Bose–Bose mixture on the two-sublattice honeycomb lattice at filling 1/2 + 1/4

Each site of the infinite two-sublattice honeycomb lattice (every bond joins an A to a B) holds any number of bosons a and b, with n = n_a + n_b. An A site (1/2 of all) has 3 neighbours, and a B site has 3 neighbours.
H = −Σ_⟨ij⟩ K_ij + Σ u_i, with K_ij = a_i†a_j + ¼b_i†b_j + h.c. and u = 5n_a(n_a − 1) + 5n_b(n_b − 1) − 5n_a n_b, to which B sites add 8n.
Bound e, the lowest energy per site at mean density ⟨n_a⟩ = 1/2 and ⟨n_b⟩ = 1/4.

Bounds and percentage ranges are rounded outwards (lower ends down, upper ends up). Gaps and other percentages come from the printed numbers.

Anderson's bound writes H as a sum of overlapping cluster Hamiltonians h, each at least its lowest level. A chemical potential handles the density: replacing u by v = u + 4.7n_b shifts e by 1.175. Each h conserves N = Σ n, so small N can be diagonalized (levels at or near the minimum are rounded down, to certified floors). For the tail of large N, h is bounded by a sum of one-site floors, since K_ij ≤ κ_i + κ_j with κ = n_a + ¼n_b, and minimizing over the composition gives u ≥ (5/4)n² − 5n before the shift on B. Of the coefficients of n_a and n_b, the lower is used for n.
A bond, from A to B, has h = −K₁₂ + (1/3)v₁ + (1/3)v₂. On |0, ab⟩, |b, a⟩, |a, b⟩, |ab, 0⟩ it is [157/30, −1/4, −1, 0; −1/4, 127/30, 0, −1; −1, 0, 127/30, −1/4; 0, −1, −1/4, −0.1]. For N = 0…7 the lowest levels, with their (N_a, N_b), are 0, −0.333 (1, 0), −0.3349 (1, 1), 0.481 (2, 1), 2.423 (2, 2), 3.953 (3, 2), 6.712 (3, 3), 9.013 (4, 3). For whole n the floor is (5/12)n² − (8/3)n ≥ 2n − 13 on A and (5/12)n² ≥ 2n − 7/3 on B, so h ≥ 2N − 46/3, which is at least 0.6666 from N = 8 on. So e ≥ −1.175 + 3/2 × (−0.3349) ≥ −1.678.

Trial states bound e from above. The best Gutzwiller product of one-site states that was found has probabilities P(0), P(1), … ≈ 0.032, 0.469, 0.487, 0.012, <0.001, … with |⟨a⟩| = 0.31 and |⟨b⟩| = 0.49 on A, and 0.980, 0.020, <0.001, … with |⟨a⟩| = 0.14 and |⟨b⟩| = 0.03 on B. From its unrounded amplitudes, on-site energy −1.121 and hopping −0.138 give e ≤ −1.259. Products of clusters of 2 sites, holding 1/3 of the bonds, give −1.305. Those of 3 sites, holding 4/9 of the bonds, give −1.324.

In the table, a cluster's bonds first have equal weights within a class, each with its share of its ends. Then each u, n_a, n_b and bond gets its own weight. The chemical potential is optimized for every entry. Sectors up to the listed N are certified one by one, on symmetric states, which hold the lowest level by Perron–Frobenius. A star is all the bonds at one site. An asterisk means that the tail's floor is reached, so a higher N could do better. Gaps from the reweighted bounds to −1.324 are relative to T = 0.148, the size of the hopping energy in the cluster product.
clusters | sites | N ≤ | states in the largest sector | e ≥ (equal) | e ≥ (reweighted) | gap | seconds
bonds | 2 | 18 | 100 | −1.677 | −1.677 | 239% | 1
pairs of adjacent bonds | 3, 3 | 19 | 1830 | −1.576 | −1.533 | 141% | 30
stars | 4, 4 | 16 | 4853 | −1.592* | −1.506* | 123% | 16

For the stars, leaving the weights of n, of u or of the bonds unoptimized gives −1.542, −1.519 or −1.508. With all weights free, also making equivalent sites agree on every P(n) up to n = 4 gives −1.466. Thus −1.466 ≤ e ≤ −1.324, and the Gutzwiller bound is too high by 43% to 140% of T.

With the hopping scaled by s, using reweighted bonds:
s | e ≥ | Gutzwiller e ≤
1/4 | −1.279 | −1.250
1/2 | −1.364 | −1.251
3/4 | −1.499 | −1.253
5/4 | −1.890 | −1.345
3/2 | −2.134 | −1.504
2 | −2.689 | −1.941
As e is concave in s, the true hopping energy at s = 1 is at least (−2.689 + 1.324)/1 = −1.365 and at most (−1.324 + 1.279)/0.75 = −0.06.